Lattice gas on the bcc lattice, with a hard core and V₃

The infinite bcc lattice consists of the integer points (x, y, z) with all three coordinates even or all odd, with metric R² = x² + y² + z². Each site has an occupation n = 0 or 1, and H = Σ V nᵢnⱼ, counting each pair once, with couplings labelled by symmetry class. No two particles may form a pair of class 1 or 2.

class | R² | example | pairs per site
1 | 3 | (0,0,0) to (1,1,1) | 4
2 | 4 | (0,0,0) to (2,0,0) | 3
3 | 8 | (0,0,0) to (2,2,0) | 6

Bound the least energy per site E₀ at each density θ from 0 to close packing, for V₃ = 1.

With spatial averages θ = ⟨n⟩ and P = ⟨nᵢnⱼ⟩, the energy per site is E = 6V₃P₃. An inequality that holds in every state of a small cluster can be averaged over all the cluster's symmetry images. That makes it a linear constraint on these moments in any configuration, periodic or not. Below, a, b, c, … are the values on a cluster's sites, in order, and brackets give the classes of their pairs. Coexisting domains of two structures attain the chord between their points (θ, E). Kanamori's method proves a chord to be E₀ by writing E minus the chord as a sum of nonnegative terms.

For V₃ = 1, E = 6P₃. A search of periodic cells suggests these structures, with moments (θ, P₃):
I: the empty lattice; (0, 0); E = 0
II: particles only at (0,0,0), with periods (2,2,2), (2,−2,2), (−2,2,2) (8-site cell, space group Im-3m); (1/8, 0); E = 0
III: particles only where x − 4y + z ≡ 0 mod 12 (6-site cell, space group C2/m); (1/6, 1/36); E = 1/6
IV: particles only at (0,0,0), (3,1,1), (1,3,1), (−2,2,2), (1,1,3), (3,3,3), with periods (4,4,0), (4,0,4), (0,4,4) (32-site cell, space group Fd-3m); (3/16, 1/16); E = 3/8
V: particles only where x + y + z ≡ 0 mod 4 (4-site cell, D0₃ order); (1/4, 1/4); E = 3/2

Chord I–II is exact, as E = 6P₃ ≥ 0.
On the 15-site cluster a (1,1,−1), b (0,0,0), c (2,0,0), d (0,2,0), e (2,2,0), f (1,−1,1), g (−1,1,1), k (1,1,1), l (3,1,1), m (1,3,1), o (0,0,2), p (2,0,2), r (0,2,2), s (2,2,2), t (1,1,3), add these lines, whose means follow the arrows:
  −(a + b + c + d + e + f + g + l + m + o + p + r + s + t) − 2k → −16θ
  af + ag + al + am + be + bp + br + cd + co + cs + do + ds + ep + er + fg + fl + ft + gm + gt + lm + lt + mt + os + pr → 24P₃
Over 167 allowed states the least sum is −2, so L₁ = 1 − 8θ + 12P₃ ≥ 0.
Chord II–III is exact, as E − (4θ − 1/2) = (1/2)L₁ ≥ 0.
On the 24-site cluster a (0,0,−2), b (2,0,−2), c (−1,−1,−1), d (1,−1,−1), e (3,−1,−1), f (−1,1,−1), g (1,1,−1), k (3,1,−1), l (0,−2,0), m (2,−2,0), o (−2,0,0), p (0,0,0), r (2,0,0), s (4,0,0), t (0,2,0), u (2,2,0), v (−1,−1,1), w (1,−1,1), β (3,−1,1), γ (−1,1,1), ζ (1,1,1), η (3,1,1), κ (0,0,2), ξ (2,0,2), add:
  −(c + d + e + f + g + k + v + w + β + γ + ζ + η) − 2(a + b + l + m + o + s + t + u + κ + ξ) − 4(p + r) → −40θ
  al + ao + ar + at + bm + bp + bs + bu + lo + lr + lκ + mp + ms + mξ + ot + oκ + pu + pξ + rt + rκ + su + sξ + tκ + uξ → 24P₃
  am + au + bl + bt + lξ + mκ + tξ + uκ − (cζ + dγ + dη + eζ + fw + gv + gβ + kw) → 0, in a further class 5, with R² = 12
Over 2,042 allowed states the least sum is −6, so L₂ = 3 − 20θ + 12P₃ ≥ 0.
Chord III–IV is exact, as E − (10θ − 3/2) = (1/2)L₂ ≥ 0.
On the octahedron a (1,1,−1), b (0,0,0), c (2,0,0), d (0,2,0), e (2,2,0), f (1,1,1) [ab, ac, ad, ae, af, bc, bd, bf, ce, cf, de, df, ef excluded; be, cd in class 3], the integer N = a+b+c+d+e+f has ⟨N⟩ = 6θ and ⟨N²⟩ = 6θ + 4P₃, so (N−1)(N−2) ≥ 0 gives L₃ = 1 − 6θ + 2P₃ ≥ 0.
Chord IV–V is exact, as E − (18θ − 3) = 3L₃ ≥ 0.
On (0,0,0), (2,2,0) [in class 3], L₄ = ⟨b(1−a)⟩ = θ − P₃ ≥ 0.
Also 1/4 − θ = (1/4)L₃ + (1/2)L₄, so V is close-packed.

So at chemical potential μ the ground state has θ = 1/8 for 0 < μ < 4, θ = 1/6 for 4 < μ < 10 and θ = 3/16 for 10 < μ < 18. A linear program at fixed θ also bounds E₀, starting from the range that the one-site moment leaves each term alone (Fréchet's inequalities). The table gives its bound at the θ of II, III, IV and V as larger clusters are admitted, and the worst gap there, relative to |E| = 3/2 of V.

θ | 1/8 | 1/6 | 3/16 | 1/4 | gap
each term alone (Fréchet) | 0 | 0 | 0 | 0 | 100%
plus L on ≤ 6 sites | 0 | 0 | 3/8 | 3/2 | 11%
plus L on ≤ 15 sites | 0 | 1/6 | 3/8 | 3/2 | 0
plus L on ≤ 24 sites | 0 | 1/6 | 3/8 | 3/2 | 0

The searches whose results were kept took 0.7 s, with candidate clusters and inequalities already listed.